Searching for the best lower bound from a fixed number of operators: one C–C σ bond and one C–H σ bond of glycolonitrile with its C2–C3 bond stretched to 2.00 Å

Glycolonitrile (C₂H₃NO, SMILES OCC#N, with its heavy atoms numbered from the left), with its C2–C3 bond stretched from 1.45 to 2.00 Å. Bond lengths in Å: C2–H6 1.10. We keep 4 electrons in 4 localized RHF/6-31G orbitals, and freeze the other 26. Filled in the mean field: 1 = σ(C2–H6), 2 = σ(C2–C3). Empty: 3 = σ*(C2–C3), 4 = σ*(C2–H6).

Let a_p and b_p remove an up and a down electron from orbital p, and E_pq = a_p†a_q + b_p†b_q. Then H = Σ h_pq E_pq + ½ Σ (pq|rs) (E_pq E_rs − δ_qr E_ps) is defined by these rounded integrals, with h_pq = h_qp and (pq|rs) = (qp|rs) = (rs|pq). Any others are set to zero. That can drop small repulsion integrals, apart from their mean field, which we add to h. With that and the rounding, this H is only a model of the active space. Energies are in millihartree.
h11 = −2143, h22 = −1845, h33 = −1514, h44 = −1231, h12 = −86, h13 = −55, h14 = −128, h23 = −120, h24 = −36, h34 = −72
(11|11) = 702, (11|22) = 336, (11|33) = 438, (11|44) = 639, (22|22) = 566, (22|33) = 503, (22|44) = 324, (33|33) = 562, (33|44) = 423, (44|44) = 633
(12|12) = 13, (13|13) = 30, (14|14) = 159, (23|23) = 138, (24|24) = 11, (34|34) = 24
(11|12) = −4, (11|14) = 13, (11|23) = 101, (11|24) = 29, (11|34) = 2, (22|12) = 23, (22|13) = 29, (22|14) = 61, (22|23) = −63, (22|24) = −7, (22|34) = 18, (33|12) = 17, (33|13) = 19, (33|14) = 106, (33|23) = 42, (33|24) = −2, (33|34) = 3, (44|12) = −7, (44|13) = −2, (44|14) = −17, (44|23) = 97, (44|24) = 26, (44|34) = −2
(12|13) = 18, (12|14) = 15, (12|23) = 4, (12|24) = 6, (12|34) = 13, (13|14) = 8, (13|24) = 11, (13|34) = 23, (14|23) = 39, (14|24) = −10, (14|34) = −4, (23|24) = 10, (23|34) = −9, (24|34) = 12

E₀ is the lowest energy of this finite-basis H for 4 electrons with total spin 0. ⟨H⟩ is linear in the moments γ_pq = ⟨E_pq⟩ and Γ(pq|rs) = ⟨E_pq E_rs⟩ − δ_qr γ_ps, the spin-free one- and two-electron reduced density matrices (RDMs). As H is real, we can take the state to be real, with γ_pq = γ_qp and Γ(pq|rs) = Γ(rs|pq) = Γ(qp|sr). Minimizing ⟨H⟩ over all values of the moments that meet a chosen set of necessary conditions is a semidefinite program, and gives a lower bound (the variational 2-RDM method, or bootstrap).

Our operators are the excitations E_pq, the triplet excitations M_pq = √6 b_p†a_q, the singlet pairs S_pq = b_q a_p + b_p a_q, the triplet pairs T_pq = √6 a_q a_p, the hole pairs S† and T†, and c_p = √2 a_p and c†. The square roots only clear fractions. Averaging a state over all directions of its spin leaves γ and Γ unchanged, so we always do so, for trial states too. Then γ and Γ determine the averages of our operators' products. Normal ordering gives
⟨E_pq†E_rs⟩ = δ_pr γ_qs + Γ(qp|rs)
⟨M_pq†M_rs⟩ = 3δ_pr γ_qs − Γ(qp|rs) − 2Γ(qs|rp)
⟨S_pq†S_rs⟩ = Γ(pr|qs) + Γ(ps|qr)
For holes, add 2δ_pq w_rs + 2δ_rs w_pq − δ_ps w_rq − δ_rq w_ps to each Γ(pq|rs), where w = δ − γ.

The N-representability conditions that we impose are:
- Sum rules, two for the number of electrons and one for the total spin: Σ γ_pp = 4, Σ_r Γ(pq|rr) = 3γ_pq and Σ_r Γ(pr|rq) = 0.
- Box bounds: 0 ≤ γ_pp ≤ 2, 0 ≤ Γ(pp|qq) ≤ 4, and any other γ is within ±1 and Γ within ±2.
- ⟨A†A⟩ ≥ 0 for each single operator A above.
- The square O†O has ⟨O†O⟩ ≥ 0 for every real combination O of the operators in a chosen basis, so that their moment matrix ⟨A†B⟩ is positive semidefinite. It has a block for each type of operator, and the constant 1 counts as type E. Complete blocks give the P (S, T), Q (S†, T†) and G (E, M) conditions.

This H is small enough to diagonalize, so we do that first. To make a trial state, we take the main kets of the exact lowest state, and optimize and round their amplitudes. This trial state, which we don't normalize, gives an upper bound. In its kets, pq creates the singlet pair a_p†b_q† + a_q†b_p†, and pp creates a_p†b_p†.
ψ = 500|11 22⟩ − 68|11 33⟩ − 46|22 44⟩ + 11|11 23⟩ − 11|14 23⟩ − 9|22 33⟩ + 7|33 44⟩ − 6|11 34⟩ − 6|13 24⟩ − 4|12 44⟩ − 4|22 34⟩ − 3|12 33⟩ + 3|14 33⟩
Its energy is U ≈ −5427.064, and its correlation energy, counted from its first ket, is 37. The orbitals hold 1.98, 1.96, 0.04 and 0.02 electrons. By the gap we mean U minus the lower bound, and by a gain or loss a rise or fall of the lower bound. We also solve with complete blocks beforehand, and use that bound and E₀ to judge our progress and decide when to stop.

We start with the operators that come nearest to annihilating ψ, those whose ⟨A†A⟩ in ψ is under 0.7 times its average over all states with this number and spin:
Block E: all but the constant, E11, E22, E31, E32, E41 and E42
Block M: all but M31, M32, M41 and M42
Block S: all but S11, S12 and S22
Block S†: all but S33†, S34† and S44†
Block T: all but T12
Block T†: all but T34†
Block c: c3, c4
Block c†: c1†, c2†
The bound is then −6384.

We may add 15 operators, and want the smallest gap. We first choose them greedily. At each step we look for single operators or small groups that would rule out the current minimizer, and shortlist them, mainly by cheap estimates that use ψ. We try each candidate by solving again, and keep the one that raises the bound most per operator. Those that we show or work through are picked afterwards: the winner, and a sample that favours large gains and violations. Choices are made before rounding, and ties or very near ties are broken arbitrarily. Gains, losses and computed bounds follow from the rounded gaps, so a very small gain or loss shows as zero. Moments, matrix entries, weights and other diagnostics are each rounded from unrounded values, so they can disagree in the last digits, or show as zero when small. Numbers are computed in floating point unless they are called proved. Proved bounds are rounded outwards, and the windows between them come from the printed numbers, as do percentages. By the minimizer we mean the optimal moments, taken near their analytic centre if they aren't unique.

In tables, O combines the new operators, and perhaps some already in the basis, so that its square has a negative average at the minimizer.

Steps 1 to 4, showing only what we keep:
step | gap | add | O | ⟨O†O⟩ | in ψ | gain
1 | 957 | E41 | E13 + E14 + E41 | −6.0 | 1.6 | 515
2 | 442 | M32 | M23 + M24 − M32 | −18 | 4.3 | 317
3 | 124.6 | M31 | M13 − 0.6 M31 | −5.2 | 2.0 | 72.5
4 | 52.1 | S44† | S22† + 0.6 S44† | −3.3 | 1.5 | 33.6

The dual solution is a certificate: it writes ⟨H⟩ as the bound plus nonnegative terms, such as weighted squares. A term's slack is its value in ψ, so the slacks add up to the gap and show where the bound, or ψ, falls short. In a tight certificate, an operator's square can therefore have a large weight only if the operator nearly annihilates ψ. A certificate's split into squares isn't unique, so squares that we quote in different places can come from different splits.

Step 5. The gap is 18.48. We try 16 candidates, and show 7.
Slack in each block or other part of the certificate, leaving out any that rounds to zero: E 7.1, M 8.9, S 0.1, S† 1.9, T 0.3, T† 0.2.
Terms with most slack, taking at most one from each block: the square of E14 + 0.42 E23 − 0.24 E44 + 0.18 E41 + … with weight 224 has 6.3; the square of M24 + 0.45 M13 − 0.38 M34 + 0.22 M23 + … with weight 92 has 4.0; the square of S11† − 0.19 S14† − 0.18 S23† + 0.17 S22† + … with weight 148 has 1.5.
(a) The minimizer has Γ(14|23) = −0.30 (−0.06 in ψ; coefficient 78 in ⟨H⟩, counting every term with this moment). For A = E14, B = E23, C = E32 and D = E41,
⟨A†A⟩ = γ44 + Γ(14|41) = 0.03
⟨A†B⟩ = Γ(14|32) = 0.030, ⟨B†B⟩ = γ33 + Γ(23|32) = 0.06
⟨A†C⟩ = Γ(14|23) = −0.30, ⟨B†C⟩ = Γ(23|23) = −0.34, ⟨C†C⟩ = γ22 + Γ(23|32) = 1.94
⟨A†D⟩ = Γ(14|14) = −0.22, ⟨B†D⟩ = Γ(14|23) = −0.30, ⟨C†D⟩ = Γ(14|32) = 0.03, ⟨D†D⟩ = γ11 + Γ(14|41) = 1.97
So O = A + B + 0.3C + 0.2D has ⟨O†O⟩ = −0.19, against 0.050 in ψ.
Adding E32 gains 6.48.
(b) The minimizer has Γ(14|23) = −0.30 (−0.06 in ψ; coefficient 78 in ⟨H⟩) and Γ(24|24) = −0.13 (0.00 in ψ; coefficient 11 in ⟨H⟩). For A = M24, B = M31 and C = M42,
⟨A†A⟩ = 3γ44 − 2Γ(22|44) − Γ(24|42) = 0.053
⟨A†B⟩ = −Γ(13|24) − 2Γ(14|23) = 0.499, ⟨B†B⟩ = 3γ11 − 2Γ(11|33) − Γ(13|31) = 5.79
⟨A†C⟩ = −3Γ(24|24) = 0.39, ⟨B†C⟩ = −2Γ(12|43) − Γ(13|42) = 0.00, ⟨C†C⟩ = 3γ22 − 2Γ(22|44) − Γ(24|42) = 5.78
So O = A − 0.1B − 0.07C has ⟨O†O⟩ = −0.015, against 0.066 in ψ.
Adding M42 gains 1.51.
Gains from other candidates: E42 → 0.18; M41 → 0.24; S11 and S22 → 2.08; S22 → 0.94; S33† → 1.71.
We keep E32, which moves an electron from σ(C2–C3) to σ*(C2–C3). To see why E23 and E32 go together, note that E23|11 33⟩ = E32|11 22⟩. These kets have amplitudes −68 and 500 in ψ, so they cancel in E23 + 0.14 E32. Its square averages to 0.0045 in ψ, against 0.041 for E23 alone. The new certificate has E32 in the square of E14 + 0.33 E23 − 0.32 E44 + 0.07 E32 + …, with weight 196, and its cross terms with E32 supply 27 of the coefficient 78 of Γ(14|23) in ⟨H⟩.

Step 6. The gap is 12.00. We try 17 candidates, and show 7.
Slack by part: E 2.4, M 6.2, S 0.1, S† 2.7, T 0.3, T† 0.3.
Terms with most slack: the square of M24 − 0.89 M34 + 0.54 M13 + 0.18 M14 + … with weight 46 has 2.8; the square of S11† − 0.18 S23† − 0.17 S12† − 0.17 S14† + … with weight 180 has 2.4; the square of E14 − 0.36 E44 + 0.34 E23 + 0.22 E33 + … with weight 176 has 1.7.
The off-diagonal moments that lower the minimizer's energy most, relative to ψ, are Γ(14|14) = −0.25 (−0.18 in ψ; coefficient 159 in ⟨H⟩), Γ(11|23) = 0.02 (0.07 in ψ; coefficient 202 in ⟨H⟩), Γ(23|23) = −0.301 (−0.266 in ψ; coefficient 138 in ⟨H⟩) and Γ(13|13) = −0.19 (−0.03 in ψ; coefficient 30 in ⟨H⟩).
The minimizer has Γ(22|22) = 1.926 (1.958 in ψ), Γ(13|13) = −0.19 (−0.03 in ψ; coefficient 30 in ⟨H⟩), Γ(23|23) = −0.301 (−0.266 in ψ; coefficient 138 in ⟨H⟩), γ11 = 1.964, γ22 = 1.951, γ33 = 0.05, Γ(11|11) = 1.96, Γ(12|12) = 0.008 and Γ(33|33) = 0.04. For O = S22† + 0.5 S11† + 0.2 S33†,
⟨O†O⟩ = [4 − 4γ22 + 2Γ(22|22)] + 0.25[4 − 4γ11 + 2Γ(11|11)] + 0.04[4 − 4γ33 + 2Γ(33|33)] + 2Γ(12|12) + 0.8Γ(23|23) + 0.4Γ(13|13) = 0.048 + 0.016 + 0.155 + 0.016 − 0.241 − 0.076 = −0.082, against 0.023 in ψ.
Adding S33† gains 2.98.
Other candidates:
add | O | ⟨O†O⟩ | in ψ | gain
E11, E22 | E44 + 0.7 E11 − 0.7 E22 − 0.7 E33 | −0.072 | 0.0072 | 3.00
M41 | M14 + M23 − 0.2 M32 − 0.2 M41 | −0.072 | 0.072 | 0.82
M42 | M24 + 0.7 M13 − 0.1 M31 − 0.06 M42 | −0.017 | 0.039 | 0.58
S11 | S44 + 0.1 S11 | −0.047 | 0.0008 | 4.15
S22 | S33 + 0.7 S44 + 0.2 S22 | −0.046 | 0.044 | 0.70
S34† | S11† + 0.2 S22† + 0.14 S44† + 0.05 S34† | −0.0040 | 0.019 | 0.17
We keep S11, which takes a singlet pair from σ(C2–H6). Note that S44|22 44⟩ = S11|11 22⟩. These kets have amplitudes −46 and 500 in ψ, so they cancel in S44 + 0.092 S11. Its square averages to 0.00055 in ψ, against 0.034 for S44 alone. The new certificate has S11 in the square of S44 − 0.42 S14 + 0.21 S33 + 0.11 S11 + …, with weight 102, and its cross terms with S11 supply 46 of the coefficient 159 of Γ(14|14) in ⟨H⟩.

Step 7. The gap is 7.85. We try 15 candidates, and show 5.
Terms with most slack: the square of M24 + 0.71 M23 + 0.71 M13 − 0.46 M44 + … with weight 40 has 1.7; the square of S11† − 0.55 S23† − 0.41 S14† + 0.28 S22† + … with weight 113 has 1.4; the square of E34 − 0.71 E12 + 0.68 E21 − 0.55 E23 + … with weight 47 has 1.0.
(a) The minimizer has Γ(13|13) = −0.10 (−0.03 in ψ; coefficient 30 in ⟨H⟩) and Γ(22|22) = 1.938 (1.958 in ψ). For A = S22†, B = S11†, C = S33† and D = S44†,
⟨A†A⟩ = 4 − 4γ22 + 2Γ(22|22) = 0.073
⟨A†B⟩ = 2Γ(12|12) = 0.012, ⟨B†B⟩ = 4 − 4γ11 + 2Γ(11|11) = 0.04
⟨A†C⟩ = 2Γ(23|23) = −0.59, ⟨B†C⟩ = 2Γ(13|13) = −0.21, ⟨C†C⟩ = 4 − 4γ33 + 2Γ(33|33) = 3.89
⟨A†D⟩ = 2Γ(24|24) = −0.20, ⟨B†D⟩ = 2Γ(14|14) = −0.39, ⟨C†D⟩ = 2Γ(34|34) = 0.00, ⟨D†D⟩ = 4 − 4γ44 + 2Γ(44|44) = 3.93
So O = A + 0.8B + 0.2C + 0.1D has ⟨O†O⟩ = −0.093, against 0.015 in ψ.
Adding S33† gains 2.38.
(b) The minimizer has Γ(24|24) = −0.098 (0.00 in ψ; coefficient 11 in ⟨H⟩), Γ(23|23) = −0.294 (−0.266 in ψ; coefficient 138 in ⟨H⟩), Γ(22|22) = 1.94, Γ(33|33) = 0.044, Γ(34|34) = 0.002 and Γ(44|44) = 0.022. For O = S33 + 0.5 S44 + 0.2 S22,
⟨O†O⟩ = 2Γ(33|33) + 0.5Γ(44|44) + 0.08Γ(22|22) + 2Γ(34|34) + 0.8Γ(23|23) + 0.4Γ(24|24) = 0.0880 + 0.0110 + 0.1552 + 0.0040 − 0.2352 − 0.0392 = −0.0162, against 0.033 in ψ.
Adding S22 gains 1.61.
Gains from other candidates: E11 and E22 → 1.23; M41 → 1.03; M42 → 0.58.
We keep S33†, which puts a singlet pair into σ*(C2–C3). Note that S22†|11 33⟩ = S33†|11 22⟩. These kets have amplitudes −68 and 500 in ψ, so they cancel in S22† + 0.14 S33†. Its square averages to 0.0015 in ψ, against 0.074 for S22† alone. The new certificate has S33† in the square of S22† − 0.49 S23† − 0.46 S12† + 0.14 S33† + …, with weight 76, and its cross terms with S33† supply 42 of the coefficient 138 of Γ(23|23) in ⟨H⟩.

Step 8. The gap is 5.47. We try 13 candidates.
Terms with most slack: the square of M23 + 0.55 M24 + 0.39 M14 + 0.38 M33 + … with weight 63 has 1.3; the square of E12 − 0.68 E34 + 0.68 E43 − 0.62 E21 + … with weight 42 has 1.0; the square of S14 + 0.66 S44 + 0.62 S23 − 0.36 S13 + … with weight 50 has 0.37.
Off the diagonal, the energy is lowered most by Γ(14|22) = −0.04 (0.00 in ψ; coefficient 122 in ⟨H⟩), γ23 = 0.053 (0.037 in ψ; coefficient −240 in ⟨H⟩), Γ(14|14) = −0.202 (−0.182 in ψ; coefficient 159 in ⟨H⟩) and Γ(11|24) = −0.05 (0.00 in ψ; coefficient 58 in ⟨H⟩).
As a check, we then solve for each operator not yet in block E, with these gains: the constant → 0.14; E11 → 0.13; E22 → 0.16; E31 → 0.38; E42 → 0.08.
And for each not yet in block M: M41 → 1.77; M42 → 0.24.
And for each not yet in block S: S12 → 0.80; S22 → 0.62.
And for each not yet in block S†: S34† → 1.24.
And for each not yet in block T: T12 → 0.12.
And for each not yet in block T†: T34† → 0.12.
The best of these is also the best of our candidates. We keep M41, which moves an electron from σ(C2–H6) to σ*(C2–H6) and flips its spin. Note that M14|22 44⟩ = −M41|11 22⟩. These kets have amplitudes −46 and 500 in ψ, so they cancel in M14 − 0.092 M41. Its square averages to 0.0017 in ψ, against 0.052 for M14 alone.

Step 9. The gap is 3.70. We try 14 candidates, and show 9.
Slack by part: E 1.24, M 0.69, S 0.50, S† 0.41, T 0.43, T† 0.43.
Terms with most slack: the square of E14 + 0.77 E12 + 0.67 E23 − 0.56 E34 + … with weight 39 has 0.6; the square of M23 + 0.5 M33 + 0.26 M24 + 0.21 M13 + … with weight 70 has 0.42; the square of S14 + 0.92 S23 + 0.67 S44 − 0.41 S34 + … with weight 36 has 0.27.
(a) The minimizer has Γ(22|23) = 0.065 (0.043 in ψ; coefficient −126 in ⟨H⟩), Γ(23|23) = −0.278 (−0.266 in ψ; coefficient 138 in ⟨H⟩), Γ(22|22) = 1.95, Γ(22|33) = 0.003, Γ(23|32) = 0.002, Γ(23|33) = −0.0070 and Γ(33|33) = 0.0380. For O = S33 − 0.6 S23 + 0.16 S22,
⟨O†O⟩ = 2Γ(33|33) + 0.36[Γ(22|33) + Γ(23|32)] + 0.0512Γ(22|22) − 2.4Γ(23|33) + 0.64Γ(23|23) − 0.384Γ(22|23) = 0.0760 + 0.0018 + 0.0998 + 0.0168 − 0.1779 − 0.0250 = −0.0085, against 0.0042 in ψ.
Adding S22 gains 0.59.
(b) The minimizer has Γ(33|44) = 0.012 (0.003 in ψ) and Γ(11|33) = 0.080 (0.076 in ψ). For A = E11, B = E22, C = E33 and D = E44,
⟨A†A⟩ = γ11 + Γ(11|11) = 3.9502
⟨A†B⟩ = Γ(11|22) = 3.8743, ⟨B†B⟩ = γ22 + Γ(22|22) = 3.9068
⟨A†C⟩ = Γ(11|33) = 0.0799, ⟨B†C⟩ = Γ(22|33) = 0.0033, ⟨C†C⟩ = γ33 + Γ(33|33) = 0.0824
⟨A†D⟩ = Γ(11|44) = 0.0032, ⟨B†D⟩ = Γ(22|44) = 0.0366, ⟨C†D⟩ = Γ(33|44) = 0.0117, ⟨D†D⟩ = γ44 + Γ(44|44) = 0.0425
So O = A − B − C + D has ⟨O†O⟩ = −0.010, against 0.0074 in ψ.
Adding E11 and E22 gains 1.27, and separately they gain 0.27 and 0.29.
Gains from other candidates: E11, E22 and E42 → 1.69; E22 → 0.29; E22 and E42 → 0.55; M42 → 0.35; S34† → 0.23; T12 → 0.18; T34† → 0.18.
We keep E11 and E22. The sum E11 + E44 counts the electrons in σ(C2–H6) and σ*(C2–H6) together, and that number fluctuates much less than its parts: its variance is 0.0019 in ψ, against 0.037 for E11 alone. The new certificate has E11 in the square of E33 − 0.99 E44 + 0.96 E22 − 0.95 E11 + …, with weight 57.

With 10 operators added, the bound is −5429.497 and the gap is 2.433. We stop here, because the gap is already small enough. From now on we allow only 10 operators, instead of 15.

Later choices can make earlier ones redundant, so we next try swaps. We take out each of the added operators in turn, try up to 20 likely others in its place, and list the best of them. For up to seven rounds we make the best swap, unless it gains very little. After the first round, a table may show only the best swap and a random sample of the others.

Swap 1. The gap is 2.433.
take out | gap without it | put in | gap then
E11 | 3.41 | 1 | 2.433
E22 | 3.43 | 1 | 2.433
E32 | 15.95 | M42 | 15.71
E41 | 11.29 | M42 | 11.11
M31 | 2.545 | S22 | 2.117
M32 | 5.86 | S34† | 3.30
M41 | 4.34 | S34† | 3.13
S11 | 3.15 | M42 | 2.744
S33† | 5.31 | S22 | 3.21
S44† | 25.33 | S22 | 2.319
Without M31, the minimizer has Γ(24|24) = −0.034 (0.000 in ψ; coefficient 11 in ⟨H⟩), Γ(34|34) = −0.0013 (0.003 in ψ; coefficient 24 in ⟨H⟩), Γ(13|13) = −0.059 (−0.035 in ψ; coefficient 30 in ⟨H⟩), Γ(11|11) = 1.98, Γ(12|12) = 0.01, Γ(14|14) = −0.187, Γ(22|22) = 1.95, Γ(23|23) = −0.277, Γ(33|33) = 0.040 and Γ(44|44) = 0.019. For O = S33 + 0.9 S44 + 0.16 S22 + 0.1 S11,
⟨O†O⟩ = 2Γ(33|33) + 1.62Γ(44|44) + 0.0512Γ(22|22) + 0.02Γ(11|11) + 3.6Γ(34|34) + 0.64Γ(23|23) + 0.4Γ(13|13) + 0.576Γ(24|24) + 0.36Γ(14|14) + 0.064Γ(12|12) = 0.250 (diagonal) − 0.292 (cross terms) = −0.042, against 0.0040 in ψ.
We swap M31 for S22.

Swap 2. The gap is 2.117.
Terms with most slack: the square of E44 − 0.98 E33 + 0.96 E11 − 0.96 E22 + … with weight 48 has 0.6; the square of M33 + 0.61 M22 − 0.43 M14 + 0.27 M44 + … with weight 93 has 0.26; the square of S11† + 0.52 S23† + 0.5 S14† + 0.3 S22† + … with weight 40 has 0.12.
take out | gap without it | put in | gap then
E32 | 18.89 | M31 | 15.73
E41 | 11.85 | S34† | 10.93
S11 | 3.05 | S34† | 2.456
S22 | 2.545 | E42 | 2.142
S44† | 2.365 | E42 | 2.057
We swap S44† for E42.

Swap 3. The gap is 2.057.
Slack by part: E 0.96, M 0.38, S 0.22, S† 0.44, T 0.03, T† 0.03.
take out | gap without it | put in | gap then
E11 | 4.18 | 1 | 2.057
E22 | 4.18 | 1 | 2.057
E32 | 17.74 | M31 | 15.78
E41 | 12.02 | S12 | 11.35
E42 | 2.365 | S44† | 2.117
M32 | 3.83 | S12 | 2.873
M41 | 4.99 | S44† | 3.42
S11 | 5.15 | S44† | 2.659
S22 | 3.89 | S44† | 2.142
S33† | 3.30 | E31 | 2.723
These swaps would gain very little, if anything, so we stop.

A greedy search favours the blocks that it has already opened. So for each block that lacks more than 4 operators at the start, we also try filling it first, and using the others only once it stops gaining. In both stages we undo any last steps that gain little per operator. These are the operators picked, with the gap after each:
Block E first: E41 → 442; E32 → 157.3; E31 → 60.9; E42 → 38.3; the constant and E11 → 33.4; S33† → 16.23; M41 → 5.30; S44† → 4.20; M32 → 2.529.
We also try a beam search, with a tighter shortlist. It extends each basis by only its most promising candidates, and keeps the best four such bases of each size, counting those with equal gaps as one. It picks these, with the gap after each: E32 → 521; S11 → 140.3; M42 → 38.7; S33† → 21.07; E41 → 16.18; M32 → 10.09; S44† → 5.51; M41 → 3.59; E22 → 3.15; the constant → 2.224.

We can also work downwards, by completing blocks and then repeatedly dropping the new operators that the certificate needs least, until few enough are left:
blocks completed | new operators | gap with them all | left after pruning | gap
all | 23 | 1.362 | 1, E22, E32, E41, M41, S11, S22, S33†, S34†, S44† | 2.788

The best choice that we kept is E11, E22, E32, E41, E42, M32, M41, S11, S22 and S33†, with a gap of 2.057 against the greedy 2.433. It has 8 operators in common with the greedy choice.

Completing every block, which gives all of P, Q and G, would leave a gap of 1.362. Adding the T1 and T2 conditions as well, ⟨O†O + OO†⟩ ≥ 0 for every cubic O, would leave 0.189.

The sum-of-squares certificate for the conditions that we chose, rounded to rational numbers and verified in exact arithmetic, proves E₀ ≥ −5429.122. These are some of its main squares:
weight | operator | slack
439 | E14 + 0.13 E23 − 0.1 E24 + 0.1 E41 + … | 0.21
151 | E23 − 0.38 E22 + 0.36 E44 + 0.35 E11 + … | 0.17
107 | M14 − 0.4 M33 − 0.3 M22 + 0.17 M23 + … | 0.17
84 | S33 + 0.27 S34 + 0.25 S23 + 0.23 S44 + … | 0.21
57 | S22† + 0.27 S11† + 0.23 S14† + 0.2 S13† + … | 0.29
47 | E44 − 0.96 E33 − 0.96 E22 + 0.96 E11 + … | 0.53
Note that E14|22 44⟩ = E41|11 22⟩. These kets have amplitudes −46 and 500 in ψ, so they cancel in E14 + 0.092 E41. Its square averages to 0.0024 in ψ, against 0.019 for E14 alone.

With the trial state, we have proved −5429.122 ≤ E₀ ≤ −5427.063, a window of 2.059, or 5.6% of ψ's correlation energy. Our earlier diagonalization gave E₀ ≈ −5427.252, so the lower bound is off by 1.870 and the upper by 0.189.